Choosing moments to bound the energy of an 11-site piece of the triangular lattice in the Hubbard model

The sites, with one orbital each, lie on a triangular grid:

   1   2
 3   4   5   6
   7   8       9
        10  11

The 17 nearest-neighbour bonds are 1–2, 3–4–5–6, 7–8, 10–11, 1–3, 1–4, 2–4, 2–5, 3–7, 4–7, 4–8, 5–8, 6–9, 8–10 and 9–11. The Hamiltonian is H = −t Σ hᵢⱼ + U Σ nᵢ↑nᵢ↓, where hᵢⱼ = Σσ (c†ᵢσ cⱼσ + h.c.) hops along a bond. Here t = −1 and U = 6, so energies are in units of |t|.

E₀ is the lowest energy of this finite lattice model with 10 electrons. Which of 12 families of constraints raise a lower bound on it most cheaply?

Bounds are rounded outwards (lower ones down, upper ones up), and in the table of candidates, shares between 1.5% and 2% are rounded down. Unless stated otherwise, gaps and percentages come from the printed numbers.

The one-electron levels are −2.303, −1.755, −1.618, −1.223, −1, −0.553, 0.618, 1, 1.303, 1.812 and 3.720, so 10 free electrons close a shell below a gap of 0.447, at a total of −15.80. With the interaction, the best determinant found, with Sᶻ = 1, gives E₀ ≤ −5.844, and a Lanczos vector of spin 0 over 213,444 determinants gives E₀ ≤ −7.439. Their difference, 1.595, serves as the correlation energy.

A ground state makes the matrix ⟨A†B⟩ positive semidefinite for A, B in any list of operators, and has ⟨A†(Σnᵢ − 10)⟩ = 0, so the least ⟨H⟩ under these conditions is a lower bound. The first list has 1, cᵢσ, nᵢ, nᵢ↑nᵢ↓, cᵢ↑cᵢ↓, the spins Sᵢ and their adjoints. Averaging over spin rotations and the symmetry (1↔3, 2↔7, 5↔8, 6↔10, 9↔11) leaves 217 unknown moments, and the bound is −15.620. No state has the optimal moments found. They make site 4 empty, single and double with probabilities p₀ = 0.000, p₁ = 1.000 and p₂ = 0.000, for which Cauchy–Schwarz limits √(⟨h₁₄⟩² + ⟨h₂₄⟩² + ⟨h₃₄⟩² + ⟨h₄₅⟩² + ⟨h₄₇⟩² + ⟨h₄₈⟩²) to √(8p₁)(√p₀ + √p₂) = 0.00, yet they have √(0.389² + 1.105² + 0.389² + 0.541² + 1.105² + 0.541²) = 1.82.

At site 1 the equations of motion are
  [c₁↑, H] = c₂↑ + c₃↑ + c₄↑ + 6n₁↓c₁↑,
  [n₁↓c₁↑, H] = 6n₁↓c₁↑ + (n₁↓c₂↑ − S⁻₁c₂↓ + c†₂↓c₁↑c₁↓) + (n₁↓c₃↑ − S⁻₁c₃↓ + c†₃↓c₁↑c₁↓) + (n₁↓c₄↑ − S⁻₁c₄↓ + c†₄↓c₁↑c₁↓).
They suggest some of these 12 candidates, each taken together with adjoints, spin-rotated images and i ↔ j:
- Hubbard operators: nᵢ↓cᵢ↑ on the 11 sites
- spin-flip hops: c†ᵢ↑cⱼ↓ on the 17 bonds
- singlet pairs: cᵢ↑cⱼ↓ − cᵢ↓cⱼ↑ on the 17 bonds
- spin-dressed electrons: Sᶻᵢcⱼ↑ + S⁻ᵢcⱼ↓ on the 17 bonds
- charge-dressed electrons: nᵢcⱼ↑ on the 17 bonds
- pair-dressed holes: c†ⱼ↓cᵢ↑cᵢ↓ on the 17 bonds
- exchange operators: Sᵢ·Sⱼ on the 17 bonds
- assisted hops: Σσ (nᵢ,−σ − ½)c†ᵢσ cⱼσ on the 17 bonds
- distant spin dressings: Sᶻᵢcₖ↑ + S⁻ᵢcₖ↓ on the 19 pairs i, k two bonds apart
- distant pairs: cᵢσ cₖσ′ on the 19 pairs i, k two bonds apart
- two-site density matrices: ρ ⪰ 0 on the 17 bonds
- three-site density matrices: ρ ⪰ 0 on the 31 connected triples

Each round tries every candidate left. The table gives the share of the remaining gap that it closes, and in brackets the moments that it adds. Of those that close at least 2% and a third of the round's largest share, the best per added moment is kept. A row ends when its family is kept, and too large means over 3500 moments. Nothing tried in round 6 reaches 2%, so we stop there. Figures for sets whose bounds aren't printed use unrounded values.

candidate | round 1 | round 2 | round 3 | round 4 | round 5 | round 6
Hubbard operators | 74% (85) | 65% (58)
spin-flip hops | 0.1% (241) | 14% (224) | 1.7% (224) | 1% (189) | <0.1% (163) | 0.2% (117)
singlet pairs | 33% (168) | 21% (151) | 0% (151) | 0% (151) | 0% (151) | 0.2% (93)
spin-dressed electrons | 0% (439) | 23% (412) | 52% (547)
charge-dressed electrons | 42% (427) | 16% (400) | 7% (535) | 9% (897) | 11% (1261) | too large
pair-dressed holes | 30% (409) | 8% (392) | 3% (545) | 6% (907) | 7% (1278) | too large
exchange operators | 0% (219) | 1.5% (219) | 0.2% (219) | 0% (209) | <0.1% (176) | <0.1% (128)
assisted hops | 40% (926) | 22% (899) | 0.1% (889) | <0.1% (871) | 0.1% (871) | 1.6% (550)
distant spin dressings | 0% (525) | 11% (525) | 14% (649) | 23% (1113)
distant pairs | 3% (285) | 10% (285) | 1% (266) | 1% (266) | 0% (239) | 0% (226)
two-site density matrices | 32% (27)
three-site density matrices | 64% (1134) | 48% (1107) | 24% (1078) | 16% (891) | 12% (841)

round | added | moments | largest block | seconds for the kept set | E₀ ≥ | gap/correlation energy
1 | two-site density matrices | 244 | 12 | 0.2 | −13.040 | 351%
2 | Hubbard operators | 302 | 12 | 0.2 | −9.392 | 122%
3 | spin-dressed electrons | 849 | 29 | 0.8 | −8.380 | 59%
4 | distant spin dressings | 1962 | 48 | 4.3 | −8.167 | 46%
5 | three-site density matrices | 2803 | 48 | 9.7 | −8.080 | 40%

The spin-dressed electrons work together with the two-site density matrices: they raise the bound by under 0.001 in round 1, but by 1.314 in round 2. Once the Hubbard operators are in, the gain from three-site density matrices falls from 2.673 to 0.462. Leaving one family out of the final set multiplies its gap by 1.00 (two-site density matrices), 2.9 (Hubbard operators), 2.0 (spin-dressed electrons), 1.24 (distant spin dressings) and 1.14 (three-site density matrices).

Here are some uncertified moments of the optima found, beside the symmetry-averaged trial state's. Some spin correlations are left out.

moment | round 1 | round 2 | round 5 | trial state
⟨n₁⟩ | 0.911 | 0.913 | 0.903 | 0.889
⟨n₂⟩ | 0.923 | 0.909 | 0.897 | 0.865
⟨n₄⟩ | 0.957 | 0.918 | 0.910 | 0.922
⟨n₅⟩ | 0.942 | 0.869 | 0.889 | 0.894
⟨n₆⟩ | 0.869 | 0.921 | 0.915 | 0.930
⟨n₁↑n₁↓⟩ | 0.026 | 0.044 | 0.040 | 0.038
⟨n₂↑n₂↓⟩ | 0.017 | 0.040 | 0.042 | 0.048
⟨n₄↑n₄↓⟩ | 0.030 | 0.059 | 0.067 | 0.087
⟨n₅↑n₅↓⟩ | 0.026 | 0.053 | 0.060 | 0.066
⟨n₆↑n₆↓⟩ | 0.037 | 0.045 | 0.048 | 0.052
⟨h₁₂⟩ | −0.851 | −0.784 | −0.661 | −0.501
⟨h₁₃⟩ | −0.982 | −0.813 | −0.785 | −0.924
⟨h₁₄⟩ | −0.670 | −0.541 | −0.404 | −0.312
⟨h₂₄⟩ | −0.732 | −0.588 | −0.625 | −0.847
⟨h₂₅⟩ | −0.835 | −0.721 | −0.617 | −0.576
⟨S₁·S₂⟩ | – | – | −0.202 | −0.025
⟨S₁·S₃⟩ | – | – | −0.310 | −0.460
⟨S₁·S₄⟩ | – | – | −0.045 | 0.000
⟨S₂·S₄⟩ | – | – | −0.189 | −0.262

The mean occupations per one-electron orbital, each rounded on its own, are:

level | round 1 | round 2 | round 5 | trial state
−2.303 | 1.995 | 1.847 | 1.745 | 1.720
−1.755 | 1.843 | 1.560 | 1.518 | 1.494
−1.618 | 1.958 | 1.732 | 1.653 | 1.621
−1.223 | 1.746 | 1.478 | 1.480 | 1.574
−1.000 | 1.833 | 1.359 | 1.416 | 1.463
−0.553 | 0.520 | 1.085 | 0.960 | 0.760
0.618 | 0.028 | 0.409 | 0.348 | 0.337
1.000 | 0.026 | 0.259 | 0.257 | 0.334
1.303 | 0.017 | 0.158 | 0.246 | 0.280
1.812 | 0.011 | 0.074 | 0.253 | 0.278
3.720 | 0.024 | 0.039 | 0.124 | 0.140

With the multipliers checked in interval arithmetic, the families kept give −8.080 ≤ E₀ ≤ −7.439. For other values of U, here is the bracket with the first list and Hubbard operators, and the share of it that one more family closes.

U | −8 | −2 | 1 | 2 | 4 | 8 | 16
E₀ ≤ | −44.805 | −21.256 | −13.600 | −11.746 | −9.042 | −6.478 | −4.897
E₀ ≥ | −46.362 | −21.881 | −13.876 | −12.537 | −10.702 | −8.818 | −7.450
spin-flip hops | 0% | 0% | 0% | 0% | 0% | 0% | 0%
singlet pairs | 0% | 0% | 0% | 0% | 0% | 0% | 0%
spin-dressed electrons | 16% | 31% | 60% | 60% | 57% | 56% | 60%
charge-dressed electrons | 47% | 37% | 23% | 17% | 11% | 14% | 27%
pair-dressed holes | 20% | 11% | 5% | 4% | 3% | 2% | 1%
exchange operators | 0% | 0% | 0% | 0% | 0% | 0% | 0%
assisted hops | 3% | 0% | 0% | 0% | 1% | 10% | 35%
distant spin dressings | 3% | 14% | 31% | 22% | 16% | 19% | 22%
distant pairs | 0% | 0% | 0% | 0% | 0% | 0% | 0%
two-site density matrices | 0% | <0.1% | 0.1% | 1% | 3% | 15% | 39%
three-site density matrices | 24% | 14% | 12% | 19% | 24% | 36% | 54%